A Robin wall in a linear-plus-quartic potential

(a) A particle on x > 0, with ψ′(0) = −(3/2)ψ(0), has H = −d²/dx² + V with V = x⁴/2 − 2x (ħ²/2m = 1). Enclose its lowest energy E₀.
(b) As in (a), with V = 4x⁴ − 2x.

Bounds are rounded outwards (lower ones down, upper ones up). Gaps and percentages come from the rounded numbers as printed.

(a) The energy is ∫(ψ′² + Vψ²) − (3/2)ψ(0)². Completing the square with any W gives ∫((ψ′ + Wψ)² + Uψ²), with U = V + W′ − W², plus a boundary term. The boundary term is (W(0) − 3/2)ψ(0)², so W(0) = 3/2 gives E₀ ≥ inf U.

For W = 3/2, U = x⁴/2 − 2x − 9/4, and
  U + 15/4 = x⁴/2 − 2x + 3/2 = (x − 1)²(x²/2 + x + 3/2) ≥ 0
so E₀ ≥ −15/4 = −3.75.

With W = 3/2 + ax, inf U is largest near a = −0.740. For W = 3/2 − 2x/3, U = x⁴/2 − 2x − 2/3 − (4x²/9 − 2x + 9/4), and
  U + 181/60 = x⁴/2 − 4x²/9 + 1/10 = (1/2)(x² − 4/9)² + 1/810 ≥ 0
so E₀ ≥ −181/60 > −3.017.

With W = 3/2 + ax + bx², inf U is largest near a = −0.668 and b = 0.376. For W = 3/2 − 2x/3 + x²/3, U = x⁴/2 − 2x + 2x/3 − 2/3 − (x⁴/9 − 4x³/9 + 13x²/9 − 2x + 9/4), and
  U + 117/40 = 7x⁴/18 + 4x³/9 − 13x²/9 + 2x/3 + 1/120 = (x − 4/5)²(7x²/18 + 16x/15 + 5/384) + x²/3200 + 29x/6000 ≥ 0
so E₀ ≥ −117/40 = −2.925.

Upper bound. In this form of the energy a trial state needs no condition at 0. Take ψ = φ = e^(−3x/2), so that ψ′/φ = −3/2. Averaging over the normalized φ², ⟨xⁿ⁺¹⟩/⟨xⁿ⟩ = (n + 1)/3, so ⟨x⟩ = 1/3 and ⟨x⁴⟩ = 8/27. Then
  kinetic = 9/4
  potential = ⟨x⁴/2 − 2x⟩ = 4/27 − 2/3 = −14/27
Also ψ(0)²/∫φ² = 3, so E₀ ≤ (9/4 − 14/27 − 9/2) = −299/108 < −2.768.

Take ψ = (1 + 4x/3 + 7x²/3)φ with φ = e^(−3x), so that ψ′/φ = −7x² + 2x/3 − 5/3. Averaging over the normalized φ², ⟨xⁿ⁺¹⟩/⟨xⁿ⟩ = (n + 1)/6, so ⟨x⟩ = 1/6, ⟨x²⟩ = 1/18, ⟨x³⟩ = 1/36, ⟨x⁴⟩ = 1/54, ⟨x⁵⟩ = 5/324, ⟨x⁶⟩ = 5/324, ⟨x⁷⟩ = 35/1944 and ⟨x⁸⟩ = 35/1458. Then
  norm = ⟨49x⁴/9 + 56x³/9 + 58x²/9 + 8x/3 + 1⟩ = 49/486 + 14/81 + 29/81 + 4/9 + 1 = 1009/486
  kinetic = ⟨49x⁴ − 28x³/3 + 214x²/9 − 20x/9 + 25/9⟩ = 49/54 − 7/27 + 107/81 − 10/27 + 25/9 = 709/162
  potential = ⟨49x⁸/18 + 28x⁷/9 + 29x⁶/9 − 86x⁵/9 − 215x⁴/18 − 116x³/9 − 16x²/3 − 2x⟩ = 1715/26244 + 245/4374 + 145/2916 − 215/1458 − 215/972 − 29/81 − 8/27 − 1/3 = −31105/26244
Also ψ(0)²/∫φ² = 6, so E₀ ≤ (709/162 − 31105/26244 − 9)/(1009/486) < −2.797.

So −2.925 ≤ E₀ ≤ −2.797, a gap of 14% of the height above the sum of min V and the bare contact level (0.937). Numerically (uncertified) E₀ ≈ −2.8135. On the same scale the lower bounds −3.750, −3.017 and −2.925 miss it by 100%, 22% and 12%, and the upper bounds −2.768 and −2.797 by 4.9% and 1.8%.

(b) The boundary term is (W(0) − 3/2)ψ(0)², so W(0) = 3/2 gives E₀ ≥ inf U.

For W = 3/2, U = 4x⁴ − 2x − 9/4, and
  U + 3 = 4x⁴ − 2x + 3/4 = (x − 1/2)²(4x² + 4x + 3) ≥ 0
so E₀ ≥ −3.

With W = 3/2 + ax + bx², inf U is largest near a = −0.329 and b = 1.17. For W = 3/2 − x/3 + 4x²/3, U = 4x⁴ − 2x + 8x/3 − 1/3 − (16x⁴/9 − 8x³/9 + 37x²/9 − x + 9/4), and
  U + 13/5 = 20x⁴/9 + 8x³/9 − 37x²/9 + 5x/3 + 1/60 = (x − 2/3)²(20x²/9 + 104x/27 + 1/27) + x/243 + 1/4860 ≥ 0
so E₀ ≥ −13/5 = −2.6.

Upper bound. Take ψ = (1 + 2x)φ with φ = e^(−3x), so that ψ′/φ = −6x − 1. Averaging over the normalized φ², ⟨xⁿ⁺¹⟩/⟨xⁿ⟩ = (n + 1)/6, so ⟨x⟩ = 1/6, ⟨x²⟩ = 1/18, ⟨x³⟩ = 1/36, ⟨x⁴⟩ = 1/54, ⟨x⁵⟩ = 5/324 and ⟨x⁶⟩ = 5/324. Then
  norm = ⟨4x² + 4x + 1⟩ = 2/9 + 2/3 + 1 = 17/9
  kinetic = ⟨36x² + 12x + 1⟩ = 2 + 2 + 1 = 5
  potential = ⟨16x⁶ + 16x⁵ + 4x⁴ − 8x³ − 8x² − 2x⟩ = 20/81 + 20/81 + 2/27 − 2/9 − 4/9 − 1/3 = −35/81
Also ψ(0)²/∫φ² = 6, so E₀ ≤ (5 − 35/81 − 9)/(17/9) = −359/153 < −2.346.

Take ψ = (1 + 7x/3 + 14x²/3)φ with φ = e^(−4x), so that ψ′/φ = −56x²/3 − 5/3. Averaging over the normalized φ², ⟨xⁿ⁺¹⟩/⟨xⁿ⟩ = (n + 1)/8, so ⟨x⟩ = 1/8, ⟨x²⟩ = 1/32, ⟨x³⟩ = 3/256, ⟨x⁴⟩ = 3/512, ⟨x⁵⟩ = 15/4096, ⟨x⁶⟩ = 45/16384, ⟨x⁷⟩ = 315/131072 and ⟨x⁸⟩ = 315/131072. Then
  norm = ⟨196x⁴/9 + 196x³/9 + 133x²/9 + 14x/3 + 1⟩ = 49/384 + 49/192 + 133/288 + 7/12 + 1 = 2797/1152
  kinetic = ⟨3136x⁴/9 + 560x²/9 + 25/9⟩ = 49/24 + 35/18 + 25/9 = 487/72
  potential = ⟨784x⁸/9 + 784x⁷/9 + 532x⁶/9 − 224x⁵/9 − 356x⁴/9 − 266x³/9 − 28x²/3 − 2x⟩ = 1715/8192 + 1715/8192 + 665/4096 − 35/384 − 89/384 − 133/384 − 7/24 − 1/4 = −645/1024
Also ψ(0)²/∫φ² = 8, so E₀ ≤ (487/72 − 645/1024 − 12)/(2797/1152) < −2.416.

So −2.600 ≤ E₀ ≤ −2.416, a gap of 33% of the height above the sum of min V and the bare contact level (0.556). Numerically (uncertified) E₀ ≈ −2.4443. On the same scale the lower bounds −3.000 and −2.600 miss it by 100% and 28%, and the upper bounds −2.346 and −2.416 by 18% and 5.1%.